Building the Kantorovich potential of four electrons on 8 sites of a triangular lattice

A finite lattice model has four electrons, at most one per site. Along two unit vectors at 60°, the sites are A (1,0), B (2,0), C (3,0), D (0,1), E (1,1), F (2,1), G (0,2), H (1,2):

   A B C
  D E F
   G H

The gate-screened pair energy 120(1/r − 1/√(r² + 4)) is rounded to w = 66, 24, 18, 9 at squared distances r² = 1, 3, 4, 7. The mean occupations are ρ = A 0.55, B 0.45, C 0.6, D 0.7, E 0.25, F 0.2, G 0.7, H 0.55. A plan is a mixture of configurations (lists of occupied sites) with these means, and V is the least mean repulsion of any plan. No quantum state with these occupations has less.

The pair energies are
   B  C  D  E  F  G  H
A 66 18 66 66 24 24 18
B    66 24 66 66 18 24
C        9 24 66  9 18
D          66 18 66 24
E             66 66 66
F                24 66
G                   66

Given any potential u on the sites, call a configuration's repulsion minus its sum of u its net energy. If c is the lowest of the 70 net energies, averaging gives V ≥ c + Σ u_i ρ_i. Start from the Hartree potential Σ_{j≠i} w_ij ρ_j, rounded: u = A 135, B 148, C 81, D 132, E 222, F 165, G 131, H 124. The lowest is AEFG, with c = 270 − 135 − 222 − 165 − 131 = −383, so V ≥ −383 + 530.25 = 147.25.

If every lowest configuration has at most k electrons in a set S, but ρ(S) > k, raising u on S by δ gains δ(ρ(S) − k), until a fuller configuration ties. Each step scans many sets for an S with a large gain. It lists the configurations that are lowest, then one that ties with them soonest and its present net energy.
1. S = ABCDGH has ρ = 3.55 but gets 2 from AEFG. ACEG has 3 there, at 207 − 135 − 81 − 222 − 131 = −362, so δ = 21. Now u = (156, 169, 102, 153, 222, 165, 152, 145), c = −425, V ≥ 179.8.
2. S = ABCDGH has ρ = 3.55 but gets at most 3 from ACEG, AEFG. ABGH has 4 there, at 216 − 156 − 169 − 152 − 145 = −406, so δ = 19. Now u = (175, 188, 121, 172, 222, 165, 171, 164), c = −482, V ≥ 190.25.
3. S = CDFGH has ρ = 2.75 but gets 2 from ABGH, ACEG. BCDH has 3 there, at 165 − 188 − 121 − 172 − 164 = −480, so δ = 2. Now u = (175, 188, 123, 174, 222, 167, 173, 166), c = −486, V ≥ 191.75.
4. S = DEGH has ρ = 2.2 but gets 2 from ABGH, ACEG, BCDH, BDFG. BDEH has 3 there, at 270 − 188 − 174 − 222 − 166 = −480, so δ = 6. Now u = (175, 188, 123, 180, 228, 167, 179, 172), c = −498, V ≥ 192.95.
5. S = ACDFGH has ρ = 3.3 but gets at most 3 from ABGH, ACEG, BCDH, BDEH, BDFG. ACDH has 4 there, at 153 − 175 − 123 − 180 − 172 = −497, so δ = 1. Now u = (176, 188, 124, 181, 228, 168, 180, 173), c = −501, V ≥ 193.25.
6. S = DEGH has ρ = 2.2 but gets 2 from ABGH, ACDH, ACEG, BCDH, BDFG. BDEH has 3 there, at 270 − 188 − 181 − 228 − 173 = −500, so δ = 1. Now u = (176, 188, 124, 182, 229, 168, 181, 174), c = −503, V ≥ 193.45.
7. S = CFGH has ρ = 2.05 but gets at most 2 from ABGH, ACDH, ACEG, BCDH, BDEH, BDFG, BDGH. ACGH has 3 there, at 153 − 176 − 124 − 181 − 174 = −502, so δ = 1. Now u = (176, 188, 125, 182, 229, 169, 182, 175), c = −505, V ≥ 193.5.

The lowest configurations can now be mixed into ρ, and such a plan attains the bound:
probability | configuration | repulsion | sum of u
0.25 | ACDH | 18 + 66 + 18 + 9 + 18 + 24 = 153 | 658
0.25 | ACEG | 18 + 66 + 24 + 24 + 9 + 66 = 207 | 712
0.2 | BDFG | 24 + 66 + 18 + 18 + 66 + 24 = 216 | 721
0.2 | BDGH | 24 + 18 + 24 + 66 + 24 + 66 = 222 | 727
0.05 | ACGH | 18 + 24 + 18 + 9 + 18 + 66 = 153 | 658
0.05 | BCDH | 66 + 24 + 24 + 9 + 18 + 24 = 165 | 670
Hence V = 0.25·153 + 0.25·207 + 0.2·216 + 0.2·222 + 0.05·153 + 0.05·165 = 193.5, which is 71.57 below the mean field, Σ_{i<j} w_ij ρ_i ρ_j ≈ 265.07. Relative to that 71.57, the gap was 65% initially, 4.5% after step 2, 0.77% after step 4 and 0.070% after step 6.

A state with this density exceeds V by its mean net energy above c. The next configurations are BDEH (1 above), CDEH (1 above), ABDH (6 above), ACEH (10 above), ABFG (12 above) and BDFH (13 above). So any state with this density, quantum or classical, whose repulsion is at most 193.6 has at least 90% of its probability on the seven lowest ones.